Choosing moments to bound the energy of a seven-site cluster with 12 bonds in the attractive Hubbard model

The seven sites have one orbital each, and the 12 bonds are 1–2–3–4–5–6, 1–4, 1–5, 3–5, 3–7, 4–6, 4–7 and 5–7. The Hamiltonian is H = −t Σ hᵢⱼ + U Σ nᵢ↑nᵢ↓, where hᵢⱼ = Σσ (c†ᵢσ cⱼσ + h.c.) hops along a bond. Here t = 1 and U = −6, so energies are in units of t.

E₀ is the lowest energy of this finite lattice model with five electrons. Which of nine families of constraints raise a lower bound on it most?

Bounds are rounded outwards (lower ones down, upper ones up), and in the table of candidates, shares between 1.5% and 2% are rounded down. Unless stated otherwise, gaps and percentages come from the printed numbers.

The one-electron levels are −3.760, −0.864, −0.514, 0.370, 1, 1.328 and 2.440, so five free electrons leave an open shell, with one in the orbital at −0.514, at a total of −9.76. With the interaction, the best determinant found gives E₀ ≤ −16.849, and a Lanczos vector of spin 1/2 over 735 determinants gives E₀ ≤ −17.736. Their difference, 0.887, serves as the correlation energy.

A ground state chosen with total Sᶻ = ½ makes the matrix ⟨A†B⟩ positive semidefinite for A, B in any list of operators, and has ⟨A†(Σnᵢ − 5)⟩ = ⟨A†(Sᶻ − ½)⟩ = 0, so the least ⟨H⟩ under these conditions is a lower bound. The first list has 1, cᵢσ, nᵢ, nᵢ↑nᵢ↓, cᵢ↑cᵢ↓, the spins Sᵢ and their adjoints. Averaging over the symmetry (4↔5) leaves 223 unknown moments, and the bound is −21.762, which up to rounding is the free value plus U for two pairs. No state has the optimal moments found. They make site 2 empty, single and double with probabilities p₀ = 0.446, p₁ = 0.001 and p₂ = 0.553, for which Cauchy–Schwarz limits √(⟨h₁₂⟩² + ⟨h₂₃⟩²) to √(8p₁)(√p₀ + √p₂) = 0.13, yet they have √(1.465² + 0.879²) = 1.71.

At site 1 the equations of motion are
  [c₁↑, H] = −c₂↑ − c₄↑ − c₅↑ − 6n₁↓c₁↑,
  [n₁↓c₁↑, H] = −6n₁↓c₁↑ − (n₁↓c₂↑ − S⁻₁c₂↓ + c†₂↓c₁↑c₁↓) − (n₁↓c₄↑ − S⁻₁c₄↓ + c†₄↓c₁↑c₁↓) − (n₁↓c₅↑ − S⁻₁c₅↓ + c†₅↓c₁↑c₁↓).
They suggest some of these nine candidates, each taken together with adjoints, spin-rotated images and i ↔ j:
- Hubbard operators: nᵢ↓cᵢ↑ on the 7 sites
- bond hops: c†ᵢσ cⱼσ′ on the 12 bonds
- charge-dressed electrons: nᵢcⱼ↑ on the 12 bonds
- pair-dressed holes: c†ⱼ↓cᵢ↑cᵢ↓ on the 12 bonds
- spin twists: Sᵢ×Sⱼ on the 12 bonds
- assisted hops: Σσ (nᵢ,−σ − ½)c†ᵢσ cⱼσ on the 12 bonds
- distant charge dressings: nᵢcₖ↑ on the 8 pairs i, k two bonds apart
- distant pair dressings: c†ₖ↓cᵢ↑cᵢ↓ on the 8 pairs i, k two bonds apart
- two-site density matrices: ρ ⪰ 0 on the 12 bonds

Each round tries every candidate left. The table gives the share of the remaining gap that it closes, and the best is kept. A row ends when its family is kept. We stop after six rounds. Figures for sets whose bounds aren't printed use unrounded values.

candidate | round 1 | round 2 | round 3 | round 4 | round 5 | round 6
Hubbard operators | 73%
bond hops | 64% | 13% | 13% | 4% | 7% | 3%
charge-dressed electrons | 0% | 35%
pair-dressed holes | 0% | 30% | 47%
spin twists | 0% | 0% | <0.1% | 0% | 0% | 0%
assisted hops | 42% | 5% | 1% | 0.3% | 0.5% | 0.3%
distant charge dressings | 0% | 22% | 21% | 21% | 32%
distant pair dressings | 0% | 20% | 23% | 25%
two-site density matrices | 45% | 18% | 9% | 1.5% | 1.5% | 2%

round | added | moments | largest block | seconds for the kept set | E₀ ≥ | gap/correlation energy
1 | Hubbard operators | 317 | 17 | 0.1 | −18.826 | 123%
2 | charge-dressed electrons | 795 | 27 | 0.7 | −18.441 | 79%
3 | pair-dressed holes | 1485 | 42 | 1.8 | −18.112 | 42%
4 | distant pair dressings | 2231 | 56 | 5.2 | −18.017 | 32%
5 | distant charge dressings | 2643 | 66 | 10 | −17.927 | 22%
6 | bond hops | 2990 | 66 | 13 | −17.921 | 21%

The charge-dressed electrons work together with the Hubbard operators: they raise the bound by under 0.001 in round 1, but by 0.385 in round 2. Once the Hubbard operators are in, the gain from bond hops falls from 2.589 to 0.145. Leaving one family out of the final set multiplies its gap by 2.4 (Hubbard operators), 1.83 (charge-dressed electrons), 1.82 (pair-dressed holes), 1.56 (distant pair dressings), 1.42 (distant charge dressings) and 1.03 (bond hops).

Here are some uncertified moments of the optima found, beside the symmetry-averaged trial state's.

moment | round 1 | round 2 | round 6 | trial state
⟨n₁⟩ | 0.885 | 0.878 | 0.825 | 0.747
⟨n₂⟩ | 0.930 | 0.992 | 1.144 | 1.343
⟨n₃⟩ | 0.756 | 0.795 | 0.701 | 0.619
⟨n₄⟩ | 0.589 | 0.569 | 0.527 | 0.532
⟨n₆⟩ | 0.662 | 0.586 | 0.638 | 0.559
⟨n₁↑n₁↓⟩ | 0.347 | 0.336 | 0.307 | 0.273
⟨n₂↑n₂↓⟩ | 0.346 | 0.383 | 0.471 | 0.591
⟨n₃↑n₃↓⟩ | 0.263 | 0.266 | 0.215 | 0.162
⟨n₄↑n₄↓⟩ | 0.180 | 0.159 | 0.135 | 0.130
⟨n₆↑n₆↓⟩ | 0.255 | 0.219 | 0.225 | 0.174
⟨h₁₂⟩ | 0.941 | 0.894 | 0.910 | 0.978
⟨h₁₄⟩ | 0.554 | 0.557 | 0.475 | 0.420
⟨h₂₃⟩ | 0.798 | 0.793 | 0.639 | 0.487
⟨h₃₄⟩ | 0.491 | 0.526 | 0.521 | 0.552
⟨h₃₇⟩ | 0.872 | 0.836 | 0.864 | 0.934

The mean occupations per one-electron orbital, each rounded on its own, are:

level | round 1 | round 2 | round 6 | trial state
−3.760 | 1.856 | 1.857 | 1.794 | 1.797
−0.864 | 1.375 | 1.389 | 1.491 | 1.539
−0.514 | 1.034 | 1.033 | 0.996 | 0.964
0.370 | 0.439 | 0.350 | 0.335 | 0.303
1.000 | 0.177 | 0.151 | 0.085 | 0.072
1.328 | 0.077 | 0.141 | 0.173 | 0.192
2.440 | 0.042 | 0.080 | 0.126 | 0.133

With the multipliers checked in interval arithmetic, the families kept give −17.921 ≤ E₀ ≤ −17.736. For other values of U, here is the bracket with the first list and Hubbard operators, and the share of it that one more family closes.

U | −8 | −2 | 1 | 2 | 4 | 8 | 16
E₀ ≤ | −21.170 | −11.888 | −8.966 | −8.348 | −7.505 | −6.631 | −5.955
E₀ ≥ | −22.459 | −12.246 | −9.095 | −8.718 | −8.238 | −7.674 | −7.122
bond hops | 12% | 14% | 10% | 10% | 11% | 12% | 11%
charge-dressed electrons | 36% | 37% | 27% | 23% | 23% | 26% | 30%
pair-dressed holes | 31% | 30% | 24% | 17% | 11% | 9% | 7%
spin twists | 0% | 0% | 0% | 0% | 0% | 0% | 0%
assisted hops | 9% | 1% | <0.1% | 2% | 6% | 13% | 23%
distant charge dressings | 21% | 26% | 18% | 14% | 12% | 12% | 11%
distant pair dressings | 20% | 25% | 18% | 12% | 10% | 10% | 7%
two-site density matrices | 20% | 13% | 15% | 14% | 15% | 21% | 27%